Two bosons and an impurity in a one-dimensional trap

Two identical bosons A of mass 6 and an atom B of mass 1 move on a continuous line, each in a harmonic trap with ħ = ω = 1. Pairs repel by gδ(x − x′), with g(AA) = 10 and g(AB) = 3. E is the lowest level of odd parity of the internal motion, without the centre of mass's ½.

Bounds are rounded outwards (lower ones down, upper ones up). Gaps come from the printed numbers.

In mass-scaled coordinates this is a plane oscillator, where a pair of reduced mass μ makes a δ line of strength γ = g√μ: 10√3 = 17.321 for AA and 3√(6/7) = 2.7775 for AB. Each ordering fills a wedge of angle φ, with cos²φ = 3 × (6/7)/6² = 1/14 (74.50°) for AAB and cos²φ = (6/7) × (6/7)/1² = 36/49 (31.00°) for ABA. Free levels are 2, 4, 4, 6, 6, 6, 8, 8, …, and hard cores on all three pairs give 1 + 180°/74.50° in AAB, so 2 ≤ E ≤ 3.417.

In the free state with (1, 0) quanta along and across AA, √π V = 17.321 + 2 × 2.7775 × 1/14 ≈ 17.718, so first order estimates 2 + 17.718/√π = 11.996, beyond even the hard-core value.

Weinstein weakens each line by letting it act on only n Hermite modes. With G their free resolvent, each negative eigenvalue of 1/γ + G(ε) is a level lifted above ε. Take ε = 3.15 and the mode x exp(−x²/2), which leaves 1.65 for the motion across. On one line G = Γ(−0.575)/2Γ(−0.075) = 0.12960. Between lines whose directions differ by θ, √π G = Σⱼ C(2j, j) 4⁻ʲ cos²ʲ⁻¹θ (cos²θ − 2j sin²θ)/(2j + 2 − ε):
AA and AB, θ = 74.50°: √(1/14) × [−1/1.15 − (25/28)/0.85 − (153/1568)/2.85 − (55/6272)/4.85 − 0.000733/6.85 + …], so the whole series gives G = −0.29496
AB and the other AB, θ = 180° − 31.00°: −√(36/49) × [−1/1.15 + (5/49)/0.85 − (216/2401)/2.85 − (2430/16807)/4.85 − 0.150/6.85 + …], so G = 0.42812.
On AA and the normalized sum of the AB modes (whose coupling to AA gains √2), 1/γ + G = [[0.05774 + 0.12960, −0.41714], [−0.41714, 0.36004 + 0.12960 + 0.42812]], with eigenvalues −0.0019 and 1.11. Of one free level under 3.15, none can stay, so E ≥ 3.15. At 3.2, [[0.231, −0.424], [−0.424, 0.941]] lifts zero of one, too few.

Rayleigh–Ritz with polynomials in each wedge's polar coordinates gives upper bounds. Gaps are relative to the shift from 2, about 1.18.
n | trial functions | lower | upper | gap | time
1 | hard cores | 3.15 | 3.42 | 23% | 70 ms
2 | 12 | 3.175 | 3.189 | 1.2% | 80 ms
4 | 40 | 3.17742 | 3.17778 | 0.031% | 0.10 s
8 | 84 | 3.177705 | 3.177758 | 0.0045% | 0.16 s
16 | 180 | 3.1777490 | 3.1777576 | 0.00073% | 0.33 s
32 | 288 | 3.1777560 | 3.1777576 | 0.00014% | 1.0 s
So 3.1777560 ≤ E ≤ 3.1777576. Eight modes give 2.104 without AA (whose trial ⟨V⟩ is 0.075) and 2.936 without AB (whose trial ⟨V⟩ is 0.097).

The same methods enclose the other low levels of this symmetry.
level | free | bounds (lower at n = 8) | all cores hard
second | 4 | [5.14305, 5.14325] | 3 + 180°/74.50° ≈ 5.416 in AAB
third | 4 | [5.468645, 5.468648] | 1 + 360°/74.50° ≈ 5.832 in AAB
fourth | 6 | [7.11551, 7.11601] | 5 + 180°/74.50° ≈ 7.416 in AAB
fifth | 6 | [7.431166, 7.431180] | 3 + 360°/74.50° ≈ 7.832 in AAB
sixth | 6 | [7.736336, 7.736370] | 1 + 540°/74.50° ≈ 8.248 in AAB

Scaling all couplings:
g(AA), g(AB) | lower at n = 16 | upper
1, 0.3 | 2.5786760 | 2.5786766
5, 1.5 | 3.0391774 | 3.0391825
20, 6 | 3.276691 | 3.276704
100, 30 | 3.383567 | 3.383583